Choosing among the T1 and T2′ conditions

Example 1: the radical NO (SMILES [N]=O), in 6-311G

The radical NO (SMILES [N]=O). Its nuclei are fixed at these points, in Å:
N 0 0 −0.616
O 0 0 0.539
We keep 11 electrons in 24 localized ROHF/6-311G orbitals of the doublet, and freeze 4 core electrons. Filled in Hartree–Fock: 1 = sp(N), 2 = σ(N–O), 3 = πx(N–O), 4 = πy(N–O), 5 = sp(O). Half filled: 6 = πx*(N–O). Empty: 7 = πy*(N–O), 8 = σ*(N–O). Outer (empty, and beyond the valence shells): 9–16 = s, s′, px, py, pz, px′, py′, pz′ on N; 17–24 = s, s′, px, py, pz, px′, py′, pz′ on O.

H is the Hamiltonian in these orbitals, defined by its integrals rounded to doubles, and E₀ is its lowest doublet energy, in this finite basis and not the continuum. Energies are in millihartree, measured from the Hartree–Fock energy, rounded to −129.20514 hartree. Hartree–Fock means the solution that our iterations reach, which need not be the lowest. Bounds are proved, rounding errors included, and other numbers are only computed. The bounds are rounded outwards, and the windows between them come from the printed numbers. A solve can stop short of its optimum, usually by under 0.1 millihartree, so two solves of the same program can differ slightly.

A lower bound L comes from a semidefinite program that writes H − L as a sum of squares, plus terms that vanish at this electron number and spin. The P, Q and G conditions supply the squares O†O in which O is a sum of terms a_p a_q (P), of terms a†_p a†_q (Q), or of terms a†_p a_q and a constant (G). The T2′ condition supplies (C + u)†(C + u) + (C + v)(C + v)†, whose three-body parts cancel. Here C is a sum of cubic terms a†_p a_q a_r, and u and v are sums of single annihilators. The T1 condition supplies C†C + CC† with C a sum of terms a_p a_q a_r. We take the state with S_z = S, and call cubic terms doublet or quartet as they change S_z by ½ or 3/2. The quartet part of T2′ has no u or v, so it is plain T2. The dual program minimizes the energy over one- and two-electron density matrices that give the vanishing terms a zero mean and no allowed square a negative one. No real state need have these relaxed density matrices. A square's mean is a quadratic form in its coefficients, so each condition says that this form's matrix has no negative eigenvalue. To write it, we normal-order the terms with respect to Hartree–Fock, and count distinct products of spin-orbital operators as orthonormal.

An upper bound comes from a trial state, for which we try two or more choices of orbitals and starting point, suggested by a rough solve with the whole T2′ doublet, and keep the most promising. Apart from the bound, we compute the state's second-order perturbation correction, from a random sample of its terms if there are too many to sum.

A selected-CI trial state of about 1 million determinants in natural orbitals gives E₀ ≤ −257.4, and second-order perturbation theory would lower its energy by 0.21. P, Q and G give E₀ ≥ −322.3, so the window between the bounds is 64.9 wide.

P, Q, G and the whole T2′ doublet give E₀ ≥ −260.5, a window of 3.1. With all of T1 and the T2 quartet as well, E₀ ≥ −260.4, a window of 3.0.

In full, the cubic conditions have 13248 rows (T1 doublet), 4048 rows (T1 quartet), 40896 rows (T2′ doublet) and 13248 rows (T2 quartet), one for each independent cubic term. We now start again without them, and add only some at a time, chosen by where their three orbital indices lie. Each round tries several additions, and keeps the one that gains most per new row. We stop after nine rounds, or sooner if we have fewer than four additions to try, or if what is left to gain is under 3% of the rise from our first bound to the whole T2′ doublet's. The sets of orbitals are these.
set | what it holds | orbitals
occupied | the filled and half-filled orbitals | 1–6
π | the π bonds and antibonds | 3, 4, 6, 7
valence | the valence orbitals | 1–8
correlated | the half-filled orbitals and those whose occupation changes most in the trial state | 1, 3, 4, 6–8

Before trying a change, we find the lowest and the fifth-lowest eigenvalue of the enlarged matrix at the present relaxed density matrices, in thousandths. A negative eigenvalue is a violation, and any above −0.05 is shown as 0.

For each cubic condition we consider all its rows, those with a repeated index, and those with at least one, two or three indices in each set. A round's candidates are the ones that would add at least 20 rows and at least 25% to our cubic rows, with only one of each size for each condition. If there are more than nine, we make a quick estimate of the lowest eigenvalue with each, and try the six with the lowest ratio of that to √(new rows), and three others at random.

Round 1. We try 9 of the 42 candidates.
addition | new rows | lowest eigenvalue | fifth
(a) T1 doublet, all three indices in the correlated set | 180 | −7.0 | −1.8
(b) T1 doublet, all three indices in the π set | 48 | −3.5 | −1.2
(c) T2′ doublet, all three indices in the correlated set | 612 | −17.9 | −10.3
(d) T2′ doublet, at least two indices in the correlated set | 6336 | −27.4 | −17.6
(e) T2′ doublet, all three indices in the π set | 176 | −14.9 | −7.0
(f) T2′ doublet, all three indices in the valence set | 1472 | −23.3 | −15.4
(g) T2′ doublet, at least one index in the valence set | 28864 | −34.0 | −23.6
(h) T2 quartet, all three indices in the correlated set | 180 | −7.4 | −5.5
(i) T2 quartet, all three indices in the π set | 48 | −7.2 | −4.5
Gains (here and below, from the unrounded bounds), largest first: (g) 61.2, (d) 19.0, (f) 8.7, (c) 1.8, (e) 0.76, (h) 0.41, (i) 0.28, (a) 0.24, (b) 0.04.
We add (f), which gives E₀ ≥ −313.6, a window of 56.2.

Round 2, with 1472 rows of T2′ doublet. We try 9 of the 32 candidates.
addition | new rows | lowest eigenvalue | fifth
(a) T1 doublet, at least two indices in the correlated set | 2016 | −4.2 | −2.8
(b) T1 doublet, at least two indices in the π set | 928 | −4.2 | −2.7
(c) T1 doublet, at least one index in the valence set | 9408 | −4.6 | −4.3
(d) T1 quartet, at least two indices in the correlated set | 580 | −4.8 | −2.3
(e) T1 quartet, at least two indices in the valence set | 1008 | −4.8 | −2.8
(f) T2′ doublet, at least two indices in the correlated set | 5088 | −9.0 | −6.7
(g) T2′ doublet, at least two indices in the valence set | 9088 | −11.8 | −9.3
(h) T2 quartet, at least two indices in the π set | 928 | −3.9 | −1.7
(i) T2 quartet, at least two indices in the valence set | 3392 | −5.3 | −3.8
Gains, largest first: (g) 36.9, (f) 15.6, (c) 7.5, (i) 2.9, (a) 1.1, (e) 0.84, (b) 0.82, (d) 0.54, (h) 0.16.
We add (g), which gives E₀ ≥ −276.8, a window of 19.4.

Round 3, with 10560 rows of T2′ doublet. We try 9 of the 17 candidates.
addition | new rows | lowest eigenvalue | fifth
(a) T1 doublet, at least one index in the π set | 5648 | −3.3 | −2.8
(b) T1 doublet, at least two indices in the valence set | 3392 | −3.0 | −2.5
(c) T1 doublet, at least one index in the valence set | 9408 | −3.3 | −2.9
(d) T1 doublet, in full | 13248 | −3.3 | −2.9
(e) T1 quartet, at least one index in the valence set | 2928 | −2.9 | −1.1
(f) T1 quartet, in full | 4048 | −2.9 | −1.2
(g) T2′ doublet, at least one index in the π set | 9152 | −4.0 | −2.9
(h) T2′ doublet, a repeated index | 2976 | −2.9 | −2.1
(i) T2 quartet, in full | 13248 | −2.0 | −1.3
Gains, largest first: (g) 10.3, (h) 8.6, (d) 2.6, (c) 2.2, (a) 1.1, (b) 1.1, (i) 0.64, (e) 0.41, (f) 0.41.
We add (h), which gives E₀ ≥ −268.2, a window of 10.8.

Round 4, with 13536 rows of T2′ doublet. We try 9 of the 15 candidates.
addition | new rows | lowest eigenvalue | fifth
(a) T1 doublet, at least one index in the correlated set | 7740 | −2.1 | −1.9
(b) T1 doublet, at least one index in the π set | 5648 | −2.1 | −1.9
(c) T1 doublet, at least two indices in the valence set | 3392 | −2.0 | −1.6
(d) T1 doublet, in full | 13248 | −2.2 | −2.0
(e) T1 quartet, in full | 4048 | −2.0 | −0.9
(f) T2′ doublet, in full | 27360 | −2.2 | −2.1
(g) T2 quartet, at least one index in the π set | 5648 | −2.0 | 0
(h) T2 quartet, at least two indices in the valence set | 3392 | −1.7 | 0
(i) T2 quartet, at least one index in the valence set | 9408 | −2.0 | −0.1
Gains, largest first: (f) 7.6, (d) 1.1, (a) 0.71, (c) 0.44, (b) 0.42, (i) 0.12, (g) 0.09, (e) 0.08, (h) 0.06.
We add (f), which gives E₀ ≥ −260.7, a window of 3.3.

Example 2: NF⁻ at 1.31 Å (doublet), in 6-31G

The definitions and methods carry over from above, with every symbol now referring to this example.

NF⁻, with its nuclei 1.31 Å apart along z. We keep 13 electrons in 16 localized ROHF/6-31G orbitals of the doublet, and freeze 4 core electrons. Filled in Hartree–Fock: 1 = s(N), 2 = px(N), 3 = σ(N–F), 4 = s(F), 5 = py(F), 6 = px(F). Half filled: 7 = py(N). Empty: 8 = σ*(N–F). Outer (empty, and beyond the valence shells): 9–12 = s, px, py, pz on N; 13–16 = s, px, py, pz on F.

Energies are in millihartree, measured from the Hartree–Fock energy, rounded to −153.65231 hartree.

A selected-CI trial state of about 500,000 determinants in localized orbitals gives E₀ ≤ −208.6, and second-order perturbation theory would lower its energy by 0.04. P, Q and G give E₀ ≥ −255.0, so the window between the bounds is 46.4 wide.

P, Q, G and the whole T2′ doublet give E₀ ≥ −210.4, a window of 1.8. With all of T1 and the T2 quartet as well, E₀ ≥ −210.3, a window of 1.7.

In full, the cubic conditions have 3840 rows (T1 doublet), 1120 rows (T1 quartet), 12032 rows (T2′ doublet) and 3840 rows (T2 quartet), one for each independent cubic term. The sets of orbitals are these.
set | what it holds | orbitals
occupied | the filled and half-filled orbitals | 1–7
valence | the valence orbitals | 1–8
empty | the empty orbitals | 8–16
correlated | the half-filled orbitals and those whose occupation changes most in the trial state | 1–3, 5, 7, 8

Round 1. We try 9 of the 55 candidates.
addition | new rows | lowest eigenvalue | fifth
(a) T1 doublet, all three indices in the empty set | 648 | 0 | 0
(b) T1 quartet, at least two indices in the occupied set | 448 | −6.0 | −3.0
(c) T1 quartet, at least two indices in the valence set | 560 | −6.0 | −3.2
(d) T1 quartet, at least one index in the valence set | 1008 | −6.2 | −3.4
(e) T1 quartet, at least two indices in the correlated set | 340 | −5.4 | −2.2
(f) T2 quartet, at least two indices in the occupied set | 1554 | −10.1 | −5.1
(g) T2 quartet, all three indices in the valence set | 448 | −5.8 | −1.9
(h) T2 quartet, at least two indices in the correlated set | 1200 | −9.3 | −4.7
(i) T2 quartet, in full | 3840 | −11.1 | −6.0
Gains (here and below, from the unrounded bounds), largest first: (i) 14.8, (f) 4.1, (d) 3.5, (h) 3.1, (c) 2.0, (b) 1.4, (e) 0.59, (g) 0.31, (a) 0.00.
We add (i), which gives E₀ ≥ −240.1, a window of 31.5.

Round 2, with 3840 rows of T2 quartet. We try 9 of the 25 candidates.
addition | new rows | lowest eigenvalue | fifth
(a) T2′ doublet, all three indices in the occupied set | 980 | 0 | 0
(b) T2′ doublet, at least two indices in the occupied set | 4886 | −6.3 | −4.2
(c) T2′ doublet, at least one index in the occupied set | 9926 | −10.8 | −8.4
(d) T2′ doublet, all three indices in the valence set | 1472 | −1.5 | −0.4
(e) T2′ doublet, at least two indices in the valence set | 6016 | −7.1 | −5.6
(f) T2′ doublet, at least one index in the valence set | 10560 | −10.9 | −8.6
(g) T2′ doublet, at least two indices in the correlated set | 3792 | −4.6 | −3.7
(h) T2′ doublet, at least one index in the correlated set | 9132 | −10.7 | −7.7
(i) T2′ doublet, in full | 12032 | −11.0 | −8.7
Gains, largest first: (i) 29.8, (f) 29.5, (c) 28.8, (h) 23.4, (e) 19.4, (b) 14.8, (g) 8.1, (d) 0.09, (a) 0.01.
We add (e), which gives E₀ ≥ −220.7, a window of 12.1.

Round 3, with 3840 rows of T2 quartet and 6016 rows of T2′ doublet.
addition | new rows | lowest eigenvalue | fifth
(a) T1 doublet, at least one index in the occupied set | 3192 | −1.4 | −1.0
(b) T1 doublet, at least one index in the valence set | 3392 | −1.8 | −1.1
(c) T1 doublet, at least one index in the empty set | 3546 | −1.8 | −1.1
(d) T1 doublet, at least one index in the correlated set | 2940 | −1.8 | −1.0
(e) T1 doublet, in full | 3840 | −1.9 | −1.1
(f) T2′ doublet, at least one index in the occupied set | 3976 | −4.7 | −2.9
(g) T2′ doublet, at least one index in the valence set | 4544 | −4.8 | −3.0
(h) T2′ doublet, in full | 6016 | −4.9 | −3.2
(i) T2′ doublet, at least one index in the correlated set | 3408 | −4.7 | −2.4
Gains, largest first: (h) 10.4, (g) 10.1, (f) 9.6, (i) 8.2, (e) 1.5, (b) 1.4, (c) 1.4, (d) 1.1, (a) 0.78.
We add (f), which gives E₀ ≥ −211.1, a window of 2.5.

Example 3: AlN at 2.20 Å (triplet), in def2-SVP

The definitions and methods carry over from above, with every symbol now referring to this example.

AlN, with its nuclei 2.20 Å apart along z. We keep 8 electrons in 26 localized ROHF/def2-SVP orbitals of the triplet, and freeze 12 core electrons. Filled in Hartree–Fock: 1 = s(Al), 2 = s(N), 3 = px(N). Half filled: 4 = pz(N), 5 = py(N). Empty: 6 = py(Al), 7 = px(Al), 8 = σ*(Al–N). Outer (empty, and beyond the valence shells): 9–17 = s, px, py, pz, dxy, dyz, dz², dxz, dx²−y² on Al; 18–26 = s, px, py, pz, dxy, dyz, dz², dxz, dx²−y² on N.

H is the Hamiltonian in these orbitals, defined by its integrals rounded to doubles, and E₀ is its lowest triplet energy, in this finite basis and not the continuum. Energies are in millihartree, measured from the Hartree–Fock energy, rounded to −296.10575 hartree.

A selected-CI trial state of about 1 million determinants in natural orbitals gives E₀ ≤ −212.2, and second-order perturbation theory would lower its energy by 0.07. P, Q and G give E₀ ≥ −259.8, so the window between the bounds is 47.6 wide.

P, Q, G and the whole T2′ doublet give E₀ ≥ −213.9, a window of 1.7. All of T1 and the T2 quartet add less than 0.1 to that.

In full, the cubic conditions have 16900 rows (T1 doublet), 5200 rows (T1 quartet), 52052 rows (T2′ doublet) and 16900 rows (T2 quartet), one for each independent cubic term. The sets of orbitals are these.
set | what it holds | orbitals
occupied | the filled and half-filled orbitals | 1–5
Al | the orbitals that involve Al | 1, 6–17
empty | the empty orbitals | 6–26
correlated | the half-filled orbitals and those whose occupation changes most in the trial state | 1–8, 18

Round 1. We try 9 of the 55 candidates.
addition | new rows | lowest eigenvalue | fifth
(a) T1 doublet, all three indices in the correlated set | 648 | −14.2 | −6.3
(b) T1 quartet, at least one index in the Al set | 4628 | −4.5 | −1.2
(c) T2′ doublet, at least two indices in the occupied set | 4970 | −25.9 | −19.3
(d) T2′ doublet, all three indices in the correlated set | 2106 | −42.2 | −26.8
(e) T2′ doublet, at least two indices in the correlated set | 14346 | −51.2 | −31.7
(f) T2′ doublet, a repeated index | 5252 | −27.8 | −10.3
(g) T2 quartet, at least two indices in the occupied set | 1570 | −13.5 | −7.6
(h) T2 quartet, all three indices in the correlated set | 648 | −14.4 | −9.6
(i) T2 quartet, at least two indices in the correlated set | 4626 | −16.7 | −11.7
Gains (here and below, from the unrounded bounds), largest first: (e) 39.6, (c) 23.6, (d) 5.7, (f) 4.8, (i) 2.4, (g) 0.68, (h) 0.64, (a) 0.55, (b) 0.10.
We add (c), which gives E₀ ≥ −236.2, a window of 24.0.

Round 2, with 4970 rows of T2′ doublet. We try 9 of the 42 candidates.
addition | new rows | lowest eigenvalue | fifth
(a) T1 quartet, at least two indices in the correlated set | 1392 | −0.4 | 0
(b) T2′ doublet, at least one index in the occupied set | 19740 | −31.3 | −11.7
(c) T2′ doublet, all three indices in the Al set | 6324 | −25.7 | −3.7
(d) T2′ doublet, at least two indices in the Al set | 24960 | −31.5 | −9.0
(e) T2′ doublet, at least two indices in the correlated set | 9376 | −27.5 | −10.5
(f) T2′ doublet, at least one index in the correlated set | 32632 | −33.1 | −13.8
(g) T2′ doublet, a repeated index | 4242 | −22.0 | −5.3
(h) T2 quartet, all three indices in the Al set | 2028 | −0.2 | −0.2
(i) T2 quartet, at least two indices in the correlated set | 4626 | −3.9 | −1.7
Gains, largest first: (f) 21.9, (b) 20.3, (e) 16.0, (d) 12.8, (g) 8.2, (c) 5.0, (i) 0.37, (h) 0.04, (a) 0.01.
We add (g), which gives E₀ ≥ −228.1, a window of 15.9.

Round 3, with 9212 rows of T2′ doublet. We try 9 of the 34 candidates.
addition | new rows | lowest eigenvalue | fifth
(a) T1 quartet, at least two indices in the Al set | 2600 | 0 | 0
(b) T2′ doublet, at least one index in the occupied set | 18900 | −9.6 | −6.1
(c) T2′ doublet, at least two indices in the Al set | 22536 | −8.5 | −3.6
(d) T2′ doublet, at least one index in the Al set | 38736 | −10.4 | −5.4
(e) T2′ doublet, in full | 42840 | −11.1 | −7.6
(f) T2′ doublet, at least two indices in the correlated set | 8568 | −9.2 | −4.9
(g) T2′ doublet, at least one index in the correlated set | 30600 | −11.0 | −7.5
(h) T2 quartet, at least two indices in the empty set | 15330 | −0.6 | −0.5
(i) T2 quartet, at least two indices in the correlated set | 4626 | −0.6 | −0.4
Gains, largest first: (e) 14.1, (g) 14.0, (b) 13.0, (d) 12.5, (f) 11.4, (c) 7.1, (h) 0.33, (a) 0.00, (i) 0.00.
We add (f), which gives E₀ ≥ −216.6, a window of 4.4.

Round 4, with 17780 rows of T2′ doublet. We try 9 of the 27 candidates.
addition | new rows | lowest eigenvalue | fifth
(a) T1 doublet, at least two indices in the Al set | 8450 | 0 | 0
(b) T1 doublet, in full | 16900 | −0.5 | −0.1
(c) T1 quartet, at least two indices in the empty set | 4760 | 0 | 0
(d) T2′ doublet, at least one index in the occupied set | 12240 | −1.0 | −0.9
(e) T2′ doublet, at least two indices in the Al set | 17712 | −0.9 | −0.3
(f) T2′ doublet, at least one index in the Al set | 30744 | −1.1 | −0.6
(g) T2′ doublet, at least one index in the correlated set | 22032 | −1.1 | −0.9
(h) T2′ doublet, in full | 34272 | −1.3 | −1.2
(i) T2 quartet, at least one index in the Al set | 14872 | −0.1 | 0
Gains, largest first: (h) 2.8, (g) 2.6, (d) 2.2, (f) 2.0, (e) 1.1, (a) 0.00, (b) 0.00, (c) 0.00, (i) 0.00.
We add (d), which gives E₀ ≥ −214.5, a window of 2.3.

Example 4: NBr at 2.85 Å (triplet), in 6-31G

The definitions and methods carry over from above, with every symbol now referring to this example.

NBr, with its nuclei 2.85 Å apart along z. We keep 12 electrons in 21 localized ROHF/6-31G orbitals of the triplet, and freeze 30 core electrons. Filled in Hartree–Fock: 1 = s(N), 2 = σ(N–Br), 3 = s(Br), 4 = px(Br), 5 = py(Br). Half filled: 6 = px(N), 7 = py(N). Empty: 8 = σ*(N–Br). Outer (empty, and beyond the valence shells): 9–12 = s, px, py, pz on N; 13–21 = s, px, py, pz, dxy, dyz, dz², dxz, dx²−y² on Br.

H is the Hamiltonian in these orbitals, defined by its integrals rounded to doubles, and E₀ is its lowest triplet energy, in this finite basis and not the continuum. Energies are in millihartree, measured from the Hartree–Fock energy, rounded to −2626.29505 hartree.

A selected-CI trial state of about 1 million determinants in atom-centred orbitals gives E₀ ≤ −195.8, and second-order perturbation theory would lower its energy by less than 0.01. P and G alone give E₀ ≥ −277.1, so the window between the bounds is 81.3 wide.

P, Q, G and the whole T2′ doublet give E₀ ≥ −197.0, a window of 1.2. With all of T1 and the T2 quartet as well, E₀ ≥ −196.8, a window of 1.0.

In full, the cubic conditions have 8820 rows (T1 doublet), 2660 rows (T1 quartet), 27342 rows (T2′ doublet) and 8820 rows (T2 quartet), one for each independent cubic term. The sets of orbitals are these.
set | what it holds | orbitals
occupied | the filled and half-filled orbitals | 1–7
Br | the orbitals that involve Br | 2–5, 8, 13–21
empty | the empty orbitals | 8–21
correlated | the half-filled orbitals and those whose occupation changes most in the trial state | 1–3, 6–8

We also try Q in every round until we add it.

Round 1. We try Q and 9 of the 43 candidates.
addition | new rows | lowest eigenvalue | fifth
(a) Q, in full | 861 | −342.5 | −31.8
(b) T1 doublet, all three indices in the occupied set | 294 | −163.2 | −6.8
(c) T1 doublet, all three indices in the empty set | 2548 | 0 | 0
(d) T1 doublet, at least two indices in the correlated set | 1710 | −117.6 | −114.2
(e) T1 doublet, a repeated index | 840 | −289.2 | −288.5
(f) T2′ doublet, all three indices in the occupied set | 980 | −282.3 | −272.1
(g) T2′ doublet, all three indices in the correlated set | 612 | −154.1 | −109.9
(h) T2′ doublet, a repeated index | 3402 | −352.8 | −313.5
(i) T2 quartet, all three indices in the occupied set | 294 | −111.6 | −75.4
(j) T2 quartet, at least one index in the occupied set | 6272 | −147.8 | −78.4
Gains (here and below, from the unrounded bounds), largest first: (a) 58.3, (h) 50.8, (e) 36.1, (f) 31.7, (d) 30.3, (g) 27.5, (j) 18.8, (b) 6.7, (i) 5.6, (c) 0.00.
We add (a), which gives E₀ ≥ −218.8, a window of 23.0.

Round 2, with 861 rows of Q. We try 9 of the 43 candidates.
addition | new rows | lowest eigenvalue | fifth
(a) T1 doublet, at least two indices in the occupied set | 2254 | −4.6 | −2.9
(b) T1 doublet, at least one index in the occupied set | 6272 | −6.8 | −5.4
(c) T1 doublet, all three indices in the correlated set | 180 | −3.5 | −1.8
(d) T1 quartet, at least two indices in the correlated set | 490 | −4.2 | −1.2
(e) T1 quartet, at least one index in the correlated set | 1750 | −4.6 | −3.2
(f) T2′ doublet, all three indices in the correlated set | 612 | −6.2 | −3.4
(g) T2′ doublet, at least two indices in the correlated set | 5382 | −14.5 | −8.1
(h) T2′ doublet, a repeated index | 3402 | −10.3 | −5.1
(i) T2 quartet, all three indices in the occupied set | 294 | −4.2 | −0.2
Gains, largest first: (g) 8.8, (h) 3.1, (b) 2.7, (a) 0.69, (e) 0.46, (f) 0.35, (d) 0.15, (c) 0.02, (i) 0.01.
We add (g), which gives E₀ ≥ −210.0, a window of 14.2.

Round 3, with 861 rows of Q and 5382 rows of T2′ doublet. We try 9 of the 32 candidates.
addition | new rows | lowest eigenvalue | fifth
(a) T1 doublet, at least one index in the occupied set | 6272 | −2.1 | −1.8
(b) T1 doublet, at least two indices in the correlated set | 1710 | −1.4 | −0.7
(c) T1 quartet, at least one index in the occupied set | 1932 | −3.4 | −2.5
(d) T1 quartet, at least one index in the correlated set | 1750 | −3.4 | −2.5
(e) T1 quartet, in full | 2660 | −3.4 | −2.5
(f) T2′ doublet, at least two indices in the occupied set | 3006 | −4.6 | −3.4
(g) T2′ doublet, at least two indices in the Br set | 17028 | −6.0 | −5.5
(h) T2′ doublet, at least one index in the correlated set | 12060 | −7.4 | −4.4
(i) T2′ doublet, a repeated index | 2430 | −4.2 | −3.1
Gains, largest first: (g) 10.8, (h) 8.3, (f) 5.4, (i) 4.5, (a) 1.1, (b) 0.21, (d) 0.13, (e) 0.13, (c) 0.12.
We add (i), which gives E₀ ≥ −205.4, a window of 9.6.

Round 4, with 861 rows of Q and 7812 rows of T2′ doublet. We try 9 of the 27 candidates.
addition | new rows | lowest eigenvalue | fifth
(a) T1 doublet, at least two indices in the occupied set | 2254 | −1.5 | −0.6
(b) T1 doublet, at least one index in the empty set | 8526 | −1.8 | −1.4
(c) T1 quartet, at least one index in the empty set | 2590 | −1.6 | −1.4
(d) T1 quartet, in full | 2660 | −1.7 | −1.4
(e) T2′ doublet, at least two indices in the occupied set | 2682 | −2.6 | −1.9
(f) T2′ doublet, all three indices in the Br set | 5940 | −2.9 | −2.6
(g) T2′ doublet, at least one index in the correlated set | 11340 | −3.5 | −2.1
(h) T2 quartet, at least one index in the occupied set | 6272 | −0.8 | −0.7
(i) T2 quartet, at least one index in the empty set | 8526 | −0.8 | −0.7
Gains, largest first: (f) 5.9, (g) 5.7, (e) 4.1, (b) 0.92, (i) 0.75, (h) 0.51, (a) 0.23, (d) 0.06, (c) 0.05.
We add (e), which gives E₀ ≥ −201.4, a window of 5.6.

Round 5, with 861 rows of Q and 10494 rows of T2′ doublet. We try 9 of the 18 candidates.
addition | new rows | lowest eigenvalue | fifth
(a) T1 doublet, at least one index in the occupied set | 6272 | −1.6 | −1.3
(b) T1 doublet, at least one index in the empty set | 8526 | −1.8 | −1.4
(c) T1 doublet, in full | 8820 | −1.8 | −1.4
(d) T1 quartet, in full | 2660 | −1.2 | −0.8
(e) T2′ doublet, at least one index in the occupied set | 10296 | −1.9 | −1.1
(f) T2′ doublet, all three indices in the Br set | 5076 | −1.6 | −0.8
(g) T2′ doublet, at least one index in the Br set | 16452 | −1.9 | −1.0
(h) T2′ doublet, at least one index in the correlated set | 8892 | −1.9 | −1.0
(i) T2 quartet, in full | 8820 | −0.7 | −0.4
Gains, largest first: (e) 3.9, (g) 3.7, (h) 3.3, (f) 2.9, (c) 0.66, (b) 0.63, (a) 0.38, (d) 0.04, (i) 0.03.
We add (f), which gives E₀ ≥ −198.5, a window of 2.7.